Young-diagram inequalities for an SU(3) strip with three sites, one triangle and one pentagon per cell

For each n ∈ ℤ, the sites aₙ, bₙ and cₙ have three states (colours), P swaps two sites, and

H = Σₙ [P(aₙ, bₙ) + P(aₙ, cₙ) + P(bₙ, cₙ) + 4 P(bₙ, aₙ₊₁) + P(cₙ, aₙ₊₂)].

Bound the ground-state energy per cell, e, in exact rationals.

Bounds and percentage ranges are rounded outwards (lower ends down, upper ends up). The gap and percentages come from the printed bounds.

Averaged over n, let x = ⟨P(aₙ, bₙ)⟩, y = ⟨P(aₙ, cₙ)⟩, z = ⟨P(bₙ, cₙ)⟩, u = ⟨P(bₙ, aₙ₊₁)⟩ and v = ⟨P(cₙ, aₙ₊₂)⟩, so that e = x + y + z + 4u + v. A block here is two groups of sites, with one coupling inside each and one between them. The sum P(A) of all swaps in a group equals Σ(column − row) over the boxes of its Young diagram, which has at most three rows and is written by row lengths. The swaps across are P(A; B) = P(A ∪ B) − P(A) − P(B), and α⊗β → γ gives the diagrams of A, B and A ∪ B. A block's lowest level is a linear inequality on the means, and a linear program combines these.

Single bonds give x ≥ −1, y ≥ −1, z ≥ −1, u ≥ −1 and v ≥ −1, so e ≥ −1 − 1 − 1 − 4 − 1 = −8. Such blocks of three gain nothing in x, y, z, u and v alone.

Blocks of four sites:
- P(a₁, c₁, a₂; b₁) is least for [21]⊗[1] → [211], at −2 − 0 = −2, so x + z + u ≥ −2 (the last optimum had −3).
- P(c₁, b₂, c₃; a₃) is least for [21]⊗[1] → [211], at −2 − 0 = −2, so y + u + v ≥ −2 (was −3).
Then e = (x + z + u) + (y + u + v) + 2u ≥ −2 − 2 − 2 = −6. An optimal point is x = −1/5, y = −4/5, z = −4/5, u = −1, v = −1/5. Such blocks of five or six gain nothing in x, y, z, u and v alone.

Bring in the uncoupled p = ⟨P(cₙ, aₙ₊₁)⟩, which must cancel in the end:
- P(c₁, b₂, b₃, c₃; a₃) is least for [22]⊗[1] → [221], at −2 − 0 = −2, tied with [31]⊗[1] → [311], so x + y + u + v ≥ −2 (was −11/5).
- P(c₁, b₂, c₂, b₃, c₃; a₃) is least for [32]⊗[1] → [321], at 0 − 2 = −2, tied with [41]⊗[1] → [411], so x + y + u + v + p ≥ −2.
- 2P(c₁, a₂; b₁) − P(c₁, a₂) is least for [11]⊗[1] → [111], at 2(−3 + 1) − (−1) = −3, tied with [2]⊗[1] → [21], so 2z + 2u − p ≥ −3.
Then e = (1/2)(x + y + u + v) + (1/2)(x + y + u + v + p) + (1/2)(2z + 2u − p) + 2u ≥ −1 − 1 − 3/2 − 2 = −11/2 = −5.5. An optimal point is x = −1/2, y = 0, z = −1/2, u = −1, v = −1/2, p = 0.

All two-group blocks of up to six among nine consecutive sites (ordered a₁, b₁, c₁, a₂, …), with 24 unknowns, stay at −11/2. The uncoupled p was picked with hindsight, by trying subsets of the means in this program's certificate.

From above, take products of antisymmetrized blocks. A swap is −1 inside one, and between blocks its mean is the chance of equal colours. Periods of 1, 2, 3 and 4 cells were searched.
- Single sites, repeated every cell: give colour 1 to a₁, colour 2 to b₁ and colour 3 to c₁. Then x = 0, y = 0, z = 0, u = 0 and v = 0, so e ≤ 0.
- Pairs, repeated every cell: antisymmetrize b₁a₂ in colours {1, 2}; give colour 3 to c₁. Then x = 1/2, y = 0, z = 0, u = −1 and v = 0, so e ≤ −7/2 = −3.5.
- Up to three sites, repeated every cell: antisymmetrize b₁c₁a₂ in a singlet. Then x = 1/3, y = 1/3, z = −1, u = −1 and v = 1/3, so e ≤ −4.

Numerically, weighted clusters of 9 sites certify e ≥ −4.766 (1 s for the best cluster tried), and a matrix-product state of bond dimension 32 certifies e ≤ −4.629 (5 s). The gap between the rational bounds −11/2 and −4 is 1.50, about 21% of the best upper bound's depth below the infinite-temperature energy of 8/3. By the numerical bounds, the rational lower bound's own error is 48 to 59% of that gap.

The matrix-product state has x = 0.2919, y = −0.2369, z = −0.6823, u = −0.9344, v = −0.2645 and p = −0.3804 (uncertified). Its excess over −11/2 is the sum of each inequality's slack times its multiplier:

inequality | slack | multiplier | product
x + y + u + v ≥ −2 | 0.8561 | 1/2 | 0.4281
x + y + u + v + p ≥ −2 | 0.4757 | 1/2 | 0.2379
2z + 2u − p ≥ −3 | 0.1470 | 1/2 | 0.0735
u ≥ −1 | 0.0656 | 2 | 0.1312

These products, from the rounded means, add up to 0.8707.

With coupling J on the x, y, z and v bonds, e = Jx + Jy + Jz + 4u + Jv. Keep to coupled pairs. Other blocks then matter too:
- P(c₁, b₃, c₃; a₃) is least for [21]⊗[1] → [211], at −2 − 0 = −2, so x + y + v ≥ −2.

J | optimal x, y, z, u, v | e ≥
0 to 4 | 0, 0, −1, −1, −1 | −4 − 2J
4 to 16 | −1, −1, −1, 0, 0 | −3J